Anharmonic zero-point energy of ClBS

In dimensionless normal coordinates q ∈ ℝ⁴, without rotational and Coriolis terms, model ClBS by H = Σωᵢ(pᵢ² + qᵢ²)/2 + V₃ + V₄ + 0.08Σqᵢ⁶, with pᵢ = −i∂ᵢ. In cm⁻¹, ω₁ = 1419 (stretch), ω₂ = 542 (stretch), ω₃ = 331 (bend) and ω₄ = 331 (bend), and

V₃ = −21q₁³ − 102q₁²q₂ + 18q₁q₂² + 26(q₁q₃² + q₁q₄²) − 15q₂³ + 43(q₂q₃² + q₂q₄²),
V₄ = 3.3q₁⁴ + 6.7q₁²q₂² − 15(q₁²q₃² + q₁²q₄²) + 0.54q₂⁴ − 4.6(q₂²q₃² + q₂²q₄²) + 2.2(q₃⁴ + q₄⁴) + 4.4q₃²q₄².

These are the leading terms, rounded, of a fit to B3LYP/def2-TZVPP gradients, and the sextic wall is added by hand. Bound the lowest eigenvalue E. All claims are about this model, not about experiment.

Bounds, including any figure marked "at least", are rounded outwards (lower ones down, upper ones up), and the threshold for t is rounded up. Widths and percentages come from the printed numbers.

The wall is needed. Without it, the potential along q = t(0, −1, 1, 0) is 436.5t² − 28t³ − 1.86t⁴, negative beyond t = 9.55, so a wave packet moved out there has arbitrarily low energy.

The harmonic ground state has energy 1311.5, plus ¾(3.3 + 0.54 + 4.4) + ¼(6.7 − 30 − 9.2 + 4.4) = −0.845 from V₄ and 0.6 from the wall. So E ≤ 1311.255. At second order, V₃'s mean slopes lower this by 3.5²/2838 + 30.5²/1084 = 0.8625, and its three-quantum states by 1.9136 (0.7695 from q₁²q₂). The result, 1308.4789, is no bound.

For polynomials Wᵢ(q), ‖(∂ᵢ + Wᵢ)ψ‖² ≥ 0 says that pᵢ² ≥ ∂ᵢWᵢ − Wᵢ². So E ≥ L if the potential plus Σωᵢ(∂ᵢWᵢ − Wᵢ²)/2 − L is a sum of squares. A semidefinite program finds W and Gram matrices of sizes 16, 8, 8 and 3, which are then made exact and checked. The slack is the distance from L to the best upper bound, 1308.448, relative to the 2.81 by which the harmonic state lies above that.

terms in Wᵢ | coefficients | L | slack | time
linear | 8 | 841.7 | 16600% | 200 ms
linear, and qᵢ², qᵢ³ | 14 | 1207.8 | 3580% | 100 ms
any quadratic (without qᵢ³) | 22 | 1086.7 | 7890% | 200 ms
cubic in qᵢ and one other mode | 42 | 1308.07 | 13% | 200 ms
any cubic | 48 | 1308.08 | 13% | 200 ms

Ritz's method gives E ≤ 1310.40 with up to 2 quanta (15 states), 1308.455 with up to 4 quanta (70 states), 1308.449 with up to 6 quanta (210 states) and 1308.448 with up to 14 quanta (3060 states).

The last certificate's largest terms are

W₁ ≈ 0.9979q₁ − 0.0608q₁q₂ − 0.0147q₁² + 0.0127q₃² + 0.0127q₄²
W₂ ≈ 0.9997q₂ − 0.0628 + 0.0345q₃² + 0.0345q₄² − 0.0285q₁²
W₃ ≈ 0.9979q₃ + 0.0728q₂q₃ + 0.0251q₁q₃ − 0.0201q₁²q₃ + 0.006q₃³
W₄ ≈ 0.9979q₄ + 0.0728q₂q₄ + 0.0251q₁q₄ − 0.0201q₁²q₄ + 0.006q₄³

To first order, −102q₁²q₂ calls for 2·(−102)/3380 = −0.060 as the coefficient of q₁q₂ in W₁; the optimum has −0.061. The dual program is a relaxation: it minimizes the energy over moments of q that obey just these inequalities. The next table gives the fall in L when one Wᵢ alone is kept linear, and uncertified moments for linear W / cubic W / the best Ritz state.

mode | loss | ⟨q⟩ | ⟨q²⟩ | ⟨q⁴⟩
1 (1419) | 150 | −0.071 / −0.003 / −0.003 | 0.783 / 0.505 / 0.504 | 35.67 / 0.75 / 0.76
2 (542) | 17 | 0.027 / 0.057 / 0.056 | 0.712 / 0.510 / 0.509 | 20.41 / 0.77 / 0.78
3 (331) | 0.80 | 0 | 0.918 / 0.501 / 0.500 | 34.83 / 0.76 / 0.75
4 (331) | 0.80 | 0 | 0.918 / 0.501 / 0.500 | 34.83 / 0.76 / 0.75

Of the first row's slack, the second row (one-mode terms) removes 78%, and the fourth (those and pairs of modes) 99.919%. For this model of ClBS, 1308.08 ≤ E ≤ 1308.448, a width of 0.028% of E. The harmonic value 1311.5 is too high by at least 3.0, and the second-order one is too high by at least 0.030. With the wall raised from 0.08, the same methods give [1308.86, 1309.66] (width 0.80) at 0.24 and [1311.4, 1313.8] (width 2.4) at 0.8.

Gaps and ratios use the printed bounds unless stated. Intermediate decimals and uncertified values are each rounded from full precision. The final lower bound is the row 'any cubic', and needs its whole certificate, not just the terms printed.